Counting the levels of a donor with a Gaussian central cell

In the continuum in three dimensions, H = −½∇² + V(r) in atomic units, with V(r) = −1/r − 2e^(−4r²). For E = −0.01, −0.02 and −0.04, limit the number N(ℓ) of levels below E with angular momentum ℓ, and the total Σ(2ℓ + 1)N(ℓ).

Limits and their constants are rounded outwards to the digits shown (lower ones down, upper ones up), before being turned into whole counts; bounds on q may have an extra margin. The tables' limits and the percentages come from the printed numbers.

In t = ln r, N(ℓ) counts the levels of −d²/dt² − q below −λ², where λ = ℓ + ½ and q = r²(E − V)/0.5. At E = −0.01, q = 2r − 0.02r² + 4r²e^(−4r²), which peaks at r ≈ 50 and vanishes at 100. As q ≤ 50.01 ≤ 7.5², only ℓ ≤ 6 can count (Hardy). Each nodal interval needs its own share of ∫q₊^p dt, where q₊ = max(q, 0) (Bargmann for p = 1, otherwise Glaser–Martin–Grosse–Thirring):
∫q₊ dt ≈ 100.50, times 1/2, gives N ≤ 50.26/λ
∫q₊² dt ≈ 3334.3, times 3/16, gives N ≤ 625.2/λ³
∫q₊⁴ dt ≈ 5714300, times 945/8192, gives N ≤ 659200/λ⁷
∫√q₊ dt ≈ 22.501, times 2/π, gives N ≤ 14.33, as V is monotonic (Calogero–Cohn)
Solvable wells in t, with y ∝ r^b, give both limits. Morse's c + A(2y − y²) has ⌈(√A − √(λ² − c))/|b| − ½⌉ levels. A negative count means none. Interval arithmetic proves:
(a) Aimed at ℓ = 0, y = r/50 allows q ≥ 50(2y − y²), so N ≥ ⌈6.571 − λ⌉.
(b) Aimed at ℓ = 4, y = r/50 allows q ≤ 0.37 + 50(2y − y²), so N ≤ ⌈6.572 − √(λ² − 0.37)⌉ for λ² > 0.37.
(c) Aimed at ℓ = 0, y = r/59 allows q ≤ 0.23 + 68(2y − y²), so N ≤ ⌈7.747 − √(λ² − 0.23)⌉.
The table has the three integral limits that depend on λ, which are to be rounded down, and the lettered ones, which are to be rounded up. Then come the range that all the limits prove, Calogero and Cohn's included, and the true N from a validated node count.
ℓ | p=1 | p=2 | p=4 | (a) | (b) | (c) | proved | N
0 | 100.6 | 5010 | 84400000 | 6.07 | none | 7.61 | 7–8 | 7
1 | 33.6 | 186 | 38600 | 5.07 | 5.21 | 6.33 | 6 | 6
2 | 20.2 | 40.1 | 1090 | 4.07 | 4.15 | 5.30 | 5 | 5
3 | 14.4 | 14.6 | 103 | 3.07 | 3.13 | 4.29 | 4 | 4
4 | 11.2 | 6.87 | 17.7 | 2.07 | 2.12 | 3.28 | 3 | 3
5 | 9.14 | 3.76 | 4.33 | 1.07 | 1.11 | 2.27 | 2 | 2
6 | 7.74 | 2.28 | 1.35 | 0.07 | 0.11 | 1.27 | 1 | 1
The total, 140, is bracketed by 7 + 18 + 25 + 28 + 27 + 22 + 13 = 140 and 8 + 18 + 25 + 28 + 27 + 22 + 13 = 141. For ℓ ≤ 6, Bargmann alone allows 686, and all the integrals 324. Numerically, as λ rises from ½, N drops at λ ≈ 0.69, 1.58, 2.57, 3.57, 4.57, 5.57 and 6.57. These have Σλ ≈ 25.12 and Σλ³ ≈ 618.6, which are 50% and 99% of their Lieb–Thirring limits, 50.26 and 625.2.

At E = −0.02, q = 2r − 0.04r² + 4r²e^(−4r²), which peaks at r ≈ 25 and vanishes at 50.0. As q ≤ 25.01 ≤ 5.5², only ℓ ≤ 4 can count. The integrals are about 50.500, 834.33, 357150 and 15.995, so N ≤ 25.26/λ, 156.5/λ³, 41200/λ⁷ and 10.19.
(a) Aimed at ℓ = 0, y = r/25 allows q ≥ 25(2y − y²), so N ≥ ⌈4.500 − λ⌉.
(b) Aimed at ℓ = 3, y = r/25 allows q ≤ 1.01 + 24(2y − y²), so N ≤ ⌈4.399 − √(λ² − 1.01)⌉ for λ² > 1.01.
(c) Aimed at ℓ = 0, y = r/29 allows q ≤ 0.24 + 33(2y − y²), so N ≤ ⌈5.245 − √(λ² − 0.24)⌉.
ℓ | p=1 | p=2 | p=4 | (a) | (b) | (c) | proved | N
0 | 50.6 | 1260 | 5280000 | 4.00 | none | 5.15 | 4–6 | 5
1 | 16.9 | 46.4 | 2420 | 3.00 | 3.29 | 3.83 | 3–4 | 4
2 | 10.2 | 10.1 | 67.6 | 2.00 | 2.11 | 2.80 | 2–3 | 3
3 | 7.22 | 3.66 | 6.41 | 1.00 | 1.05 | 1.78 | 1–2 | 2
4 | 5.62 | 1.72 | 1.11 | 0.00 | 0.02 | 0.78 | 0–1 | 1
The total, 55, is bracketed by 4 + 9 + 10 + 7 = 30 and 6 + 12 + 15 + 14 + 9 = 56.

At E = −0.04, q = 2r − 0.08r² + 4r²e^(−4r²), which peaks at r ≈ 12 and vanishes at 25.0. As q ≤ 12.51 ≤ 4.5², only ℓ ≤ 3 can count. The integrals are about 25.500, 209.32, 22325 and 11.395, so N ≤ 12.76/λ, 39.25/λ³, 2576/λ⁷ and 7.26.
(a) Aimed at ℓ = 0, y = r/12 allows q ≥ 12(2y − y²), so N ≥ ⌈2.964 − λ⌉.
(b) Aimed at ℓ = 2, y = r/14 allows q ≤ 1.09 + 12(2y − y²), so N ≤ ⌈2.965 − √(λ² − 1.09)⌉ for λ² > 1.09.
(c) Aimed at ℓ = 0, y = r/15 allows q ≤ 0.19 + 18(2y − y²), so N ≤ ⌈3.743 − √(λ² − 0.19)⌉.
ℓ | p=1 | p=2 | p=4 | (a) | (b) | (c) | proved | N
0 | 25.6 | 314 | 330000 | 2.46 | none | 3.50 | 3–4 | 3
1 | 8.51 | 11.7 | 151 | 1.46 | 1.89 | 2.31 | 2 | 2
2 | 5.11 | 2.52 | 4.23 | 0.46 | 0.70 | 1.29 | 1 | 1
3 | 3.65 | 0.92 | 0.41 | −0.54 | −0.37 | 0.28 | 0 | 0
The total, 14, is bracketed by 3 + 6 + 5 = 14 and 4 + 6 + 5 = 15.

Where the rounded working above lands on a short decimal, the bound is taken one unit further out, to allow for the digits not shown.